³¹P in the d5/2–s1/2–d3/2 shell model with a contact force, spin 1/2

³¹P is modelled as seven protons and eight neutrons outside an inert ¹⁶O core, in the finite basis of the orbits 0d5/2, 1s1/2 and 0d3/2 at ε = 0, 0.9 and 5.1 MeV. They interact only through the contact force −C b³ δ(r₁ − r₂), for oscillator orbitals of length b, with C = 100 MeV for pairs of isospin 0 and 60 MeV for isospin 1. Bound E, the lowest of the 3,279 levels with spin I = 1/2.

Bounds are rounded outwards (lower ones down, upper ones up). Gaps come from the printed numbers, and each set of other percentages is rounded to sum to 100%, counting any unlisted rest.

Diagonal elements of the interaction V, in MeV:
d5/2–d5/2, J = 0…5: −3.00, −2.71, −0.69, −1.52, −0.29, −2.38
d5/2–s1/2, J = 2, 3: −0.79, −1.98 (T = 0) and −0.71, 0 (T = 1)
d5/2–d3/2, J = 1…4: −6.00, −2.38, −1.24, −2.38 (T = 0) and 0, −0.34, 0, −1.14 (T = 1)
s1/2–s1/2, J = 0, 1: −2.44, −4.07
s1/2–d3/2, J = 1, 2: −1.98, −1.19 (T = 0) and 0, −0.48 (T = 1)
d3/2–d3/2, J = 0…3: −2.00, −2.00, −0.40, −2.00
Between J = 0 pairs in d5/2, s1/2, d3/2, V ≈ [−3.00, −1.03, −2.45; −1.03, −2.44, −0.84; −2.45, −0.84, −2.00].

Average over all determinants of protons (d5/2)⁶ (s1/2)¹, neutrons (d5/2)⁶ (s1/2)². Pair counts times means of the unrounded V, isospin 0 then 1, are 21·(−2.1429) + 45·(−0.6000) for d5/2–d5/2, 9·(−1.4881) + 27·(−0.2976) for d5/2–s1/2 and 1.5·(−4.0676) + 1.5·(−2.4405) for s1/2–s1/2. With Σε = 2.7, this centroid, taken without regard to spin, is −100.49.

H is the sum over 105 pairs of V + (ε₁ + ε₂)/14, whose lowest eigenvalues, with their (J, T), are at least −9.016 (1, 0), −5.320 (0, 1), −3.576 (3, 0) and −3.357 (2, 0). So E ≥ 105·(−9.016) ≥ −946.68. By Sasaki's bound one pair state holds at most (15 − 1)/2 = 7 pairs, so filling the multiplets gives E ≥ 21·(−9.016) + 21·(−5.320) + 49·(−3.576) + 14·(−3.357) ≥ −523.28.

Minimizing ⟨H⟩ over two-body density matrices that obey necessary conditions gives a lower bound. Coupled to good angular momentum, the matrix has 63 entries, with ⟨I²⟩ = 3/4 and ⟨T²⟩ ≥ 3/4. D, Q and G require ⟨O†O⟩ ≥ 0 for O = aa, a†a† and a†a, and T1 and T2 require ⟨O†O + OO†⟩ ≥ 0 for a†a†a† and a†a†a, in blocks labelled by the rank and isospin of O. Where a row's optimum clearly violates a block not yet imposed, one is named.
conditions | blocks, largest size | E ≥ | gap | violated eigenvalue | time
D | 10, 5 | −450.13 | 4077% | G(2, 0): −5.8 | 30 ms
DQ | 20, 5 | −216.50 | 1286% | G(2, 0): −1.8 | 50 ms
DG | 22, 8 | −124.52 | 187% | Q(2, 1): −0.20 | 80 ms
DQG | 32, 8 | −121.18 | 147% | T2(3/2, 1/2): −0.21 | 90 ms
+T1 | 45, 22 | −120.85 | 143% | T2(5/2, 1/2): −0.15 | 0.2 s
+T2 | 60, 66 | −116.21 | 88% | – | 1 s
From above, diagonalization (44,133 states, 17 s) gives −108.86. So −116.21 ≤ E ≤ −108.86 MeV, with the lower bound from the +T2 row, whose own certificate isn't printed. Gaps to that upper bound are shares of 8.37 MeV, the trial state's gain below the centroid.

In the trial state, the DQG certificate's squares make up its gap of 12.32 MeV (G 76%, Q 24%). Of its 12 G blocks, these matter most. Listed, from unrounded values, are the lowest eigenvalue at the DQ optimum, the MeV lost if the block is dropped, its squares' value in the trial state, and the main transitions in its leading square.
block | eigenvalue | loss | value | transitions
(1, 0) | −1.37 | 17 | 0.88 | 53% d3/2→d5/2, 16% s1/2→s1/2, 14% d3/2→d3/2
(1, 1) | −0.74 | 8.3 | 2.82 | 38% d3/2→d5/2, 23% d5/2→d5/2, 17% d5/2→d3/2
(3, 0) | −0.99 | 5.1 | 0.77 | 42% d3/2→d5/2, 34% d5/2→d5/2, 14% d3/2→d3/2
(2, 1) | −0.52 | 4.9 | 1.72 | 29% d3/2→d5/2, 26% d5/2→d5/2, 16% s1/2→d5/2
(2, 0) | −1.82 | 3.0 | 1.79 | 37% s1/2→d5/2, 28% d5/2→s1/2, 24% d3/2→s1/2
(0, 1) | −0.81 | 1.5 | 0.76 | 67% s1/2→s1/2, 19% d5/2→d5/2, 14% d3/2→d3/2
(4, 1) | −0.32 | 0.12 | 0.23 | 80% d3/2→d5/2, 14% d5/2→d5/2, 6% d5/2→d3/2
(3, 1) | −0.26 | 0.024 | 0.33 | 31% d5/2→d5/2, 25% d3/2→d5/2, 23% s1/2→d5/2

The orbits' occupations (uncertified), and the number of pairs in the fullest J = 0 isotriplet:
optimum | d5/2 | s1/2 | d3/2 | pairs
DQ | 8.46 | 2.23 | 4.31 | 9.51
DQG | 8.48 | 2.58 | 3.94 | 2.76
+T1 | 8.42 | 2.70 | 3.88 | 2.57
+T2 | 9.02 | 3.12 | 2.86 | 2.52
diagonalization | 9.70 | 2.69 | 2.61 | 2.83

With ⟨H⟩ ≤ −108.85 (just above the upper bound) added, the last rung proves that the lowest state has, on average, 6.64 to 11.62 nucleons in d5/2, 0.13 to 4.00 in s1/2 and 0.23 to 5.46 in d3/2. So d5/2 holds at least 0.38 fewer than the 12 of simple filling.